The hyperfine ground state of an organic radical with 13 nuclei

A spin 1/2, S₁, has H = Σ A S₁·I (model values, MHz) with 4 × ¹H (I = 1/2, A = 6), 6 × ²H (I = 1, A = 4), 2 × ¹H (I = 1/2, A = −3) and 1 × ³¹P (I = 1/2, A = −8). Bound the lowest energy E₀.

Bounds are rounded outwards (lower ones down, upper ones up), term by term in the sums for δ. Errors come from the printed bounds.

E₀ is at least the sum of the minima of H's parts, and for spins a ≤ b a dot product lies between −a(b+1) and ab. Nucleus by nucleus, E₀ ≥ −4×6×(1/2)×(1/2 + 1) − 6×4×(1/2)×(1 + 1) − 2×3×(1/2)×(1/2) − 8×(1/2)×(1/2) = −45.5.

Call the groups' total spins S₂ to S₅. A star of bonds has no sign problem, so by Perron–Frobenius the ground state has each at its largest size, K = 4×1/2 = 2 for S₂, 6×1 = 6 for S₃, 2×1/2 = 1 for S₄ and 1/2 for S₅. Lieb–Mattis gives its total spin, S = |2 + 6 − 1 − 1/2 − 1/2| = 6. The collinear state gives E₀ ≤ −(1/2)×(6×2 + 4×6 + 3×1 + 8×1/2) = −21.5, and group by group E₀ ≥ −6×(1/2)×(2 + 1) − 4×(1/2)×(6 + 1) − 3×(1/2)×1 − 8×(1/2)×(1/2) = −26.5.

Slice the couplings into nested layers, each with one coupling to a sum of spins S(…):
  2 S₁·S₂ ≥ −2×(1/2)×(2 + 1) = −3
  4 S₁·S(2,3) ≥ −4×(1/2)×(8 + 1) = −18
  −3 S₁·S₄ ≥ −3×(1/2)×1 = −1.5
  −8 S₁·S₅ ≥ −8×(1/2)×(1/2) = −2
So E₀ ≥ −24.5.

The negative couplings give at least −3.5, and the positive ones can be treated better. For spin 1/2 and A > 0 the ground state has every group up and the central spin down, mixed with single flip-flops. Its energy is −ΣAK/2 − δ, where the secular equation reads δ = Σ A²K/(2ΣAK + 2δ − A). Here 2ΣAK = 72 and A²K = 6²×2 = 72, 4²×6 = 96. The right side falls with δ, so upper and lower bounds alternate, starting from half the largest A:
  δ ≤ 3 gives δ ≥ 72/72 + 96/74 ≥ 1 + 1.297 = 2.297
  δ ≥ 2.297 gives δ ≤ 72/70.594 + 96/72.594 ≤ 1.02 + 1.323 = 2.343
  δ ≤ 2.343 gives δ ≥ 72/70.686 + 96/72.686 ≥ 1.0185 + 1.3207 = 2.3392
  δ ≥ 2.3392 gives δ ≤ 72/70.6784 + 96/72.6784 ≤ 1.0187 + 1.3209 = 2.3396
So E₀ ≥ −3.5 − (72/4 + 2.3396) = −23.8396.

From above, couple spins of sizes a and b to c (a ⊗ b → c), step by step. In a coupled state Sᵢ acts as gᵢS(X) (projection theorem), with g = 1 at first. Joining X to Y adds the energy G times the product S(X)·S(Y), where G = Σ A gᵢgⱼ over the bonds between them:
  Align S(1,4,5) to 2: g = 1/4 for spin 1/2 and 1/2 for spin 1, inner bonds −3×0.5 − 8×0.25 = −3.5.
  Align S(2,3) to 8: g = 1/4 for spin 2 and 3/4 for spin 6.
  S(1,4,5) with S(2,3), 2 ⊗ 8 → 6: product (42 − 6 − 72)/2 = −18, G = 6×(1/4)×(1/4) + 4×(1/4)×(3/4) = 1.125, energy −20.25.
So E₀ ≤ −3.5 − 20.25 = −23.75, with S = 6.

Diagonalizing 36 states certifies −23.8302 ≤ E₀ ≤ −23.8301 MHz. Measured from the upper end, and relative to the 2.3301 that it gains below the collinear state, the errors are 930% for nuclei, 115% for groups, 29% for layers, 0.41% for δ and 3.4% for the coupled state. At total Sᶻ = 6, ⟨Sᶻ⟩ ≈ −0.426 for S₁, 1.903 for S₂, 5.808 for S₃, −0.857 for S₄ and −0.428 for S₅.